Three lower bounds compared for a quadratic-plus-quartic potential in three dimensions

(a) A particle in three dimensions has H = −∇² + V with V = r⁴ + r²/4 (ħ²/2m = 1). E₀ is its lowest energy with angular momentum ℓ = 2. Bound E₀ by a solvable potential, by a factorization and by Temple's inequality.
(b) As in (a), with V = r⁴ + 2r².

Bounds are rounded outwards (lower ones down, upper ones up), and energy variances are rounded up. Gaps, percentages and ratios of misses come from the rounded numbers as printed.

(a) Writing ψ = r²Yf(r), with Y a spherical harmonic, makes f a radial function in 7 dimensions, with ∇²f = f″ + 6f′/r and weight r⁶.

The harmonic potential V₀ = 4r² has levels eₙ = 2(4n + 7). Since
  V − V₀ + 225/64 = r⁴ − 15r²/4 + 225/64 = (r² − 15/8)² ≥ 0
min–max gives E₀ ≥ 14 − 225/64 = 671/64.

For real W(r), integrating ‖f′ + Wf‖² by parts gives H = A†A + U, with A = d/dr + W and U = V + div W − W², where div W = W′ + 6W/r (it is enough to treat f that vanish near r = 0). As A†A ≥ 0, E₀ ≥ inf U, and a number lies under U if the difference can be written with no negative term. With W = br² + a, U = (1 − b²)r⁴ + (1/4 − 2ab)r² + 8br − a² + 6a/r, and inf U is largest near a = 0.974 and b = 0.989. For W = 49r²/50 + 1,
  div W = 196r/25 + 6/r and W² = 2401r⁴/2500 + 49r²/25 + 1
  U = 99r⁴/2500 − 171r²/100 + 196r/25 − 1 + 6/r
  r(U − 11) = 99r⁵/2500 − 171r³/100 + 196r²/25 − 12r + 6 = (r − 5/4)²[(r − 3)²(99r/2500 + 1683/5000) + 159r/1250 + 4053/5000] + 93r³/8000 + 17r²/3200 ≥ 0
so E₀ ≥ 11.

Let E₁ be the next level in this sector. With the same comparison to V₀ = 4r², min–max gives E₁ ≥ 22 − 225/64 = 1183/64 > 55/3. If E₁ ≥ ρ, then (H − E₀)(H − ρ) ≥ 0, so a state of mean energy η < ρ and variance σ² gives Temple's bounds η − σ²/(ρ − η) ≤ E₀ ≤ η.

For f = φ = e^(−9r²/8), (H − 63/4)f = (r⁴ − 77r²/16)φ. Averaging over the normalized φ², ⟨rⁿ⁺²⟩/⟨rⁿ⟩ = 2(n + 7)/9, so ⟨r²⟩ = 14/9, ⟨r⁴⟩ = 28/9, ⟨r⁶⟩ = 616/81 and ⟨r⁸⟩ = 16016/729. Then
  (f, (H − 63/4)f) = ⟨r⁴ − 77r²/16⟩ = 28/9 − 539/72 = −35/8
  ‖(H − 63/4)f‖² = ⟨r⁸ − 77r⁶/8 + 5929r⁴/256⟩ = 16016/729 − 5929/81 + 41503/576 = 971663/46656
so η = 63/4 − 35/8 = 91/8 and σ² = 971663/46656 − (35/8)² < 1.69. Thus E₀ ≥ 91/8 − 1.69/(55/3 − 91/8) > 11.132.

So 11.132 ≤ E₀ ≤ 11.375, a gap of 2.2% of the height above the bottom of the well. Numerically (uncertified) E₀ ≈ 11.2655. On the same scale the lower bounds 10.484, 11.000 and 11.132 miss it by 6.9%, 2.4% and 1.2%, and the upper by 0.97%. Here Temple's inequality comes 0.2655/0.1335 ≈ 2.0 times closer than the factorization.

(b) The harmonic potential V₀ = 49r²/9 has levels eₙ = (7/3)(4n + 7). Since
  V − V₀ + 3 = r⁴ − 31r²/9 + 3 = (r² − 31/18)² + 11/324 ≥ 0
min–max gives E₀ ≥ 49/3 − 3 = 40/3.

With W = br² + ar, U = (1 − b²)r⁴ − 2abr³ + (2 − a²)r² + 8br + 7a, and inf U is largest near a = 1.96 and b = 0.281. For W = r²/4 + 2r,
  div W = 2r + 14 and W² = r⁴/16 + r³ + 4r²
  U = 15r⁴/16 − r³ − 2r² + 2r + 14
  U − 41/3 = 15r⁴/16 − r³ − 2r² + 2r + 1/3 = r(r − 4/3)²(15r/16 + 3/2) + (1/3)(r − 1)² ≥ 0
so E₀ ≥ 41/3 > 13.6666.

The harmonic potential V₀ = 25r²/4 has levels eₙ = (5/2)(4n + 7). Since
  V − V₀ + 289/64 = r⁴ − 17r²/4 + 289/64 = (r² − 17/8)² ≥ 0
min–max gives E₁ ≥ 55/2 − 289/64 = 1471/64 > 45/2.

For f = (1 + 2r²/3)φ with φ = e^(−3r²/2), (H − 14)f = (2r⁶/3 − 11r⁴/3 + 17r²/3 − 7/3)φ. Averaging over the normalized φ², ⟨rⁿ⁺²⟩/⟨rⁿ⟩ = (n + 7)/6, so ⟨r²⟩ = 7/6, ⟨r⁴⟩ = 7/4, ⟨r⁶⟩ = 77/24, ⟨r⁸⟩ = 1001/144, ⟨r¹⁰⟩ = 5005/288 and ⟨r¹²⟩ = 85085/1728. Then
  ‖f‖² = ⟨4r⁴/9 + 4r²/3 + 1⟩ = 7/9 + 14/9 + 1 = 10/3
  (f, (H − 14)f) = ⟨4r⁸/9 − 16r⁶/9 + r⁴/9 + 37r²/9 − 7/3⟩ = 1001/324 − 154/27 + 7/36 + 259/54 − 7/3 = 7/162
  ‖(H − 14)f‖² = ⟨4r¹²/9 − 44r¹⁰/9 + 21r⁸ − 134r⁶/3 + 443r⁴/9 − 238r²/9 + 49/9⟩ = 85085/3888 − 55055/648 + 7007/48 − 5159/36 + 3101/36 − 833/27 + 49/9 = 637/1944
so η = 14 + (7/162)/(10/3) = 7567/540 and σ² = (637/1944)/(10/3) − (7/540)² < 0.0982. Thus E₀ ≥ 7567/540 − 0.0982/(45/2 − 7567/540) > 14.0013.

So 14.0013 ≤ E₀ ≤ 14.0130, a gap of 0.084% of the height above the bottom of the well. Numerically (uncertified) E₀ ≈ 14.01008. On the same scale the lower bounds 13.3333, 13.6666 and 14.0013 miss it by 4.8%, 2.5% and 0.063%, and the upper by 0.021%. Here Temple's inequality comes 0.34348/0.00878 ≈ 39 times closer than the factorization.